The dipole moment μ_z of cyanogen iodide from energy bounds alone

Cyanogen iodide, ICN, is linear, in the order I–C–N along z. It has I–C = 2.01 Å and C–N = 1.16 Å. Ĥ is the Coulomb Hamiltonian of 10 electrons (28 more are frozen) in 8 orbitals: 9σ² 3π⁴ 4π⁴ of Hartree–Fock (RHF) in def2-TZVP (whose core potential replaces a further 28 electrons, not counted in the labels), and the span of their 3 most occupied MP2 natural virtuals. Its rounded integrals define a finite-basis problem, not the continuum one. Energies are in mEh, with totals counted from E(RHF) = −388.981 Eh. The Fock levels are 9σ −563, 3π −521, 4π −413, 5π 296 and 10σ 703. Percentages are uncertified weights of vectors in excitations i → a of the RHF determinant (only the largest are listed).

ψ is the lowest of 326 ¹A₁ states (in C₂v), and A is the dipole moment μ_z, Σqz over all charges q, about the centre of nuclear charge (in D). Operators are projected on these states. Enclose ⟨A⟩ in ψ from the concavity of the lowest energy of Ĥ + λA, using a sharp floor under the second level and these trial states, found anew at each λ in fixed orbitals: configuration interaction truncated by excitation rank. Bounds are rounded outwards. Widths are taken from the printed bounds; other table entries, intermediate steps and diagnostics use unrounded values.

As exceptions, the worked example's bounds on ⟨A⟩, its δ, each λ* and ratios quoted in the text come from the printed numbers. The Ritz bound U is rounded up, and Temple's L down.

Shell by shell, RHF gives 48.015 (frozen electrons) − 2×10.272 (9σ) − 4×7.556 (3π) − 4×0.297 (4π) ≈ −3.94. A's spectrum lies between A₋ = −55.2 and A₊ = 15.3. With ψ as a trial state, the lowest ¹A₁ level of Ĥ + λ(A + 3.9) obeys E₀(λ) ≤ E₀(0) + λ(⟨A⟩ + 3.9). So ⟨A⟩ is enclosed by a Ritz bound U ≥ E₀(0) and Temple's L = E − σ²/(β − E) ≤ E₀(±λ), where E and σ are a trial state's mean energy and spread. β is the second level (at λ = 0, 49% 4π → 5π) rounded down, and is proved by an untimed Cholesky factorization after lifting the lowest state. λ is in mEh per D.

CISD (43 functions) has U = −92.2. At λ = 20, L = −111.04 − 148.97²/(200 + 111.04) ≈ −182.4, so ⟨A⟩ ≥ −3.9 + (−182.4 + 92.2)/20 ≈ −8.5. At λ = −20, L = −106.97 − 148.44²/(279 + 106.97) ≈ −164.1, so ⟨A⟩ ≤ −3.9 + (−92.2 + 164.1)/20 ≈ −0.3.
λ | E | σ | β | L | ⟨A⟩
−100 | −413.5 | 243 | −102 | −602.7 | ≤ 1.3
−50 | −174.0 | 218 | 177 | −309.8 | ≤ 0.5
−20 | −107.0 | 148 | 279 | −164.1 | ≤ −0.3
−10 | −96.3 | 129 | 298 | −138.5 | ≤ 0.8
−5 | −93.4 | 122 | 303 | −131.3 | ≤ 4.0
0 | −92.3 | 119 | 305 | −128.2 | –
5 | −93.1 | 120 | 299 | −130.1 | ≥ −11.5
10 | −96.2 | 126 | 281 | −138.2 | ≥ −8.5
20 | −111.0 | 149 | 200 | −182.4 | ≥ −8.5
50 | −279.6 | 256 | −138 | −743.4 | ≥ −17.0
100 | −1138.7 | 275 | −993 | −1659.4 | ≥ −19.6

Summed over excited states, the uncertified curvature −E₀″(0) is χ = 2×4.03²/522 (84% 4π → 5π) + 2×1.73²/680 (70% 3π → 5π) + 2×3.63²/1043 (67% 9σ → 10σ) + … ≈ 0.0984. If the uncertainty δ = U − L(0) = 36.0 and χ stayed constant, ±λ would give a width of 2δ/λ + χλ, which is least, 5.3, at λ* = √(72.0/0.0984) ≈ 27. At the two best λ, though, E − L is 71 and 57. Of the actual 8.2, rounding aside, about 68% comes from the errors of L, 26% from curvature and the rest from the error of U.

For each trial space, trying round λ in a range set by λ*, the excitation gap and A's spread, and with the width in units of 0.0973, the distance from RHF's −3.9380 to the uncertified true −3.8407:
trial | dimension | ms each | δ | λ* | best λ tried | lower | upper | width
RHF | 1 | <0.1 | 520 | 100 | ±20 | −49 | A₊ | 660
CISD | 43 | 0.3 | 36 | 27 | ±20 | −8.5 | −0.3 | 84
CISDT | 127 | 0.6 | 35 | 27 | 20, −50 | −6.9 | −1.5 | 55
CISDTQ | 249 | 2 | 0.53 | 3.3 | 2, −5 | −4.20 | −3.46 | 7.6
CISDTQ5 | 308 | 4 | 0.47 | 3.1 | 2, −5 | −4.18 | −3.51 | 6.9

From CISD to CISDTQ5, δ shrinks 77-fold and the width 12-fold. Every interval contains the RHF value, −3.938, so the direction of the correlation shift is not decided. ⟨A⟩ is negative, as CISD is the first to prove, so that the N end is the negative one. Of the uncertified shift, 0.097, changes of occupation (chiefly 9σ −0.015, 3π −0.086, 4π −0.031, 5π +0.120 and 10σ +0.012) supply −0.408. The other 0.505 is off-diagonal, A_pq times the density matrix, with its largest term from 3π–4π (4×5.04×0.0253 ≈ 0.51).

Varying C–N, with new orbitals, CISDTQ5 gives:
C–N | RHF value | β − U | δ | λ | lower | upper
1.16 Å | −3.938 | 403 | 0.47 | 2, −5 | −4.18 | −3.51
1.40 Å | −4.501 | 277 | 3.0 | ±5 | −5.2 | −3.2
1.60 Å | −5.018 | 213 | 9.4 | ±10 | −6.2 | −2.3
1.90 Å | −6.012 | 145 | 9.2 | 5, −10 | −6.6 | −1.7